Borromean windows of ABCD and its parts, in Morse wells

Particles move in the three-dimensional continuum at zero total momentum, with H = Σkᵢpᵢ² + gΣxᵢⱼ v(rᵢⱼ), p = −i∇ and v(r) = 3 exp(−2r) − exp(−r). Here k = ħ²/2m is 1 for A, 1 for B, 1/3 for C and 1 for D, and x is 1 for AB, 0.57 for AC, 0.85 for AD, 0.33 for BC, 0 for BD and 0 for CD. For ABC, ABD, ACD and ABCD, numbered as written, bound the critical g above which H has negative spectrum. Which can be bound while none of their parts is?

Bounds are rounded outwards (lower ones down, upper ones up), which can only narrow a proved window. The table's ratios come from the printed bounds, and are also rounded outwards.

Counting nodes at zero energy shows that p² + gv first binds at g₀ ∈ [3.1332, 3.1333]. So a pair binds at g₀(kᵢ + kⱼ)/x, which is in [6.266, 6.267] for AB, [7.329, 7.330] for AC, [7.372, 7.373] for AD and [12.659, 12.660] for BC.
If the kinetic energy T is at least Σaᵢⱼpᵢⱼ², with each pᵢⱼ conjugate to rᵢⱼ, then H ≥ 0 for g ≤ g₀ min(a/x). The naive shares (kᵢ + kⱼ)/(number of bodies − 1) drop each pair's overall motion, and Hall and Post's (kᵢ + kⱼ)(mᵢ + mⱼ)/Σm do not. Better still, take a simplex with squared edges Dᵢⱼ, put (Dⱼₗ − Dᵢₗ)/2Dᵢⱼ of each spectator's pₗ into pᵢⱼ, match T whenever pᵢ = −pⱼ and the rest vanish, and tune D until a is nearly proportional to x. Shares and their equations are exact rationals, used unrounded, and decimals of a/x are rounded down. In the other direction, a trial state has negative energy above g = ⟨T⟩/⟨−Σxv⟩.

ABC. For AB, AC and BC, the naive a/x = (1, 1.169, 2.020) gives 3.133, and Hall and Post's (4/5, 1.871, 3.232) gives only 2.506. Edges D₁₂ = 46, D₁₃ = 41 and D₂₃ = 48 give p₁₂ = (p₁ − p₂)/2 + (7/92)p₃, p₁₃ = (p₁ − p₃)/2 + (1/41)p₂ and p₂₃ = (p₂ − p₃)/2 − (5/96)p₁. Matching needs
a₁₂ + 0.2262 a₁₃ + 0.3048 a₂₃ ≈ 2
0.1797 a₁₂ + a₁₃ + 0.2006 a₂₃ ≈ 1.333
0.3319 a₁₂ + 0.2750 a₁₃ + a₂₃ ≈ 1.333
so T ≈ 1.625 p₁₂² + 0.9335 p₁₃² + 0.5373 p₂₃². Now a/x ≥ (1.625, 1.637, 1.628), and nothing binds up to 5.091.

ABD. For AB and AD, the naive a/x = (1, 20/17) gives 3.133, and Hall and Post's (4/3, 1.568) gives 4.177. Edges D₁₂ = 29, D₁₃ = 89 and D₂₃ = 95 give p₁₂ = (p₁ − p₂)/2 + (3/29)p₃, p₁₃ = (p₁ − p₃)/2 + (33/89)p₂ and p₂₃ = (p₂ − p₃)/2 + (6/19)p₁. Matching needs
a₁₂ + 0.0167 a₁₃ + 0.0339 a₂₃ ≈ 2
0.1573 a₁₂ + a₁₃ + 0.6655 a₂₃ ≈ 2
0.3641 a₁₂ + 0.7583 a₁₃ + a₂₃ ≈ 2
so T ≈ 1.972 p₁₂² + 1.689 p₁₃² + 0.001129 p₂₃². Now a/x ≥ (1.971, 1.987), and nothing binds up to 6.175.

ACD. For AC and AD, the naive a/x = (1.169, 20/17) gives 3.662, and Hall and Post's (1.871, 16/17) gives only 2.948. Edges D₁₂ = 40, D₁₃ = 61 and D₂₃ = 67 give p₁₂ = (p₁ − p₂)/2 + (3/40)p₃, p₁₃ = (p₁ − p₃)/2 + (27/122)p₂ and p₂₃ = (p₂ − p₃)/2 + (21/134)p₁. Matching needs
a₁₂ + 0.0777 a₁₃ + 0.1178 a₂₃ ≈ 1.333
0.1806 a₁₂ + a₁₃ + 0.4313 a₂₃ ≈ 2
0.3306 a₁₂ + 0.5203 a₁₃ + a₂₃ ≈ 1.333
so T ≈ 1.194 p₁₂² + 1.779 p₁₃² + 0.01326 p₂₃². Now a/x ≥ (2.094, 2.092), and nothing binds up to 6.554.

ABCD. For AB, AC, AD and BC, the naive a/x = (2/3, 0.7797, 0.7843, 1.346) gives 2.088, and Hall and Post's (2/3, 1.559, 0.7843, 2.693) gives 2.088. Edges D₁₂ = 102, D₁₃ = 91, D₁₄ = 547, D₂₃ = 107, D₂₄ = 565 and D₃₄ = 529 give p₁₂ = (p₁ − p₂)/2 + (4/51)p₃ + (3/34)p₄, p₁₃ = (p₁ − p₃)/2 + (5/182)p₂ − (9/91)p₄, p₁₄ = (p₁ − p₄)/2 + (463/1094)p₂ + (219/547)p₃, p₂₃ = (p₂ − p₃)/2 − (11/214)p₁ − (18/107)p₄, p₂₄ = (p₂ − p₄)/2 + (89/226)p₁ + (211/565)p₃ and p₃₄ = (p₃ − p₄)/2 + (228/529)p₁ + (229/529)p₂. Matching needs
a₁₂ + 0.2233 a₁₃ + 0.0059 a₁₄ + 0.3040 a₂₃ + 0.0113 a₂₄ + (3.6×10⁻⁶) a₃₄ ≈ 2
0.1777 a₁₂ + a₁₃ + 0.0099 a₁₄ + 0.2012 a₂₃ + 0.00041 a₂₄ + 0.0048 a₃₄ ≈ 1.333
0.1696 a₁₂ + 0.3587 a₁₃ + a₁₄ + 0.0136 a₂₃ + 0.7989 a₂₄ + 0.8668 a₃₄ ≈ 2
0.3346 a₁₂ + 0.2782 a₁₃ + 0.00052 a₁₄ + a₂₃ + 0.0160 a₂₄ + 0.0045 a₃₄ ≈ 1.333
0.3460 a₁₂ + 0.0160 a₁₃ + 0.8523 a₁₄ + 0.4465 a₂₃ + a₂₄ + 0.8703 a₃₄ ≈ 2
(9.6×10⁻⁵) a₁₂ + 0.1609 a₁₃ + 0.8107 a₁₄ + 0.1101 a₂₃ + 0.7629 a₂₄ + a₃₄ ≈ 1.333
so T ≈ 1.624 p₁₂² + 0.9241 p₁₃² + 1.373 p₁₄² + 0.5320 p₂₃² + 0.01292 p₂₄² + 0.002976 p₃₄². Now a/x ≥ (1.623, 1.621, 1.615, 1.612), and nothing binds up to 5.050.

Sums of correlated Gaussians (their number and time in brackets) give upper bounds. A cluster also has negative spectrum once any part of it does, which gives the better upper bound 6.267 for ABD (from AB) and 6.010 for ABCD (from ABC). The last column is the critical g relative to the g at which one of the cluster's pairs first binds, so it is at most 1.
cluster | critical g ≥ | ≤, small basis | ≤, large basis | ratio
ABC | 5.091 | 6.192 (8, 0.1 s) | 6.010 (32, 0.7 s) | [0.812, 0.960]
ABD | 6.175 | 6.350 (8, 0.1 s) | 6.289 (32, 0.8 s) | [0.985, 1.000]
ACD | 6.554 | 7.555 (8, 0.1 s) | 7.214 (32, 0.5 s) | [0.894, 0.985]
ABCD | 5.050 | 6.168 (10, 0.3 s) | 6.011 (48, 3.1 s) | [0.805, 0.960]
ABC is bound with no bound part for 6.010 < g ≤ 6.266. For ABD no window below the pair's 6.266 is proved. ACD is bound with no bound part for 7.214 < g ≤ 7.329. ABCD has negative spectrum before any pair does, but ABC is only excluded up to 5.091, so which of them binds first is undecided.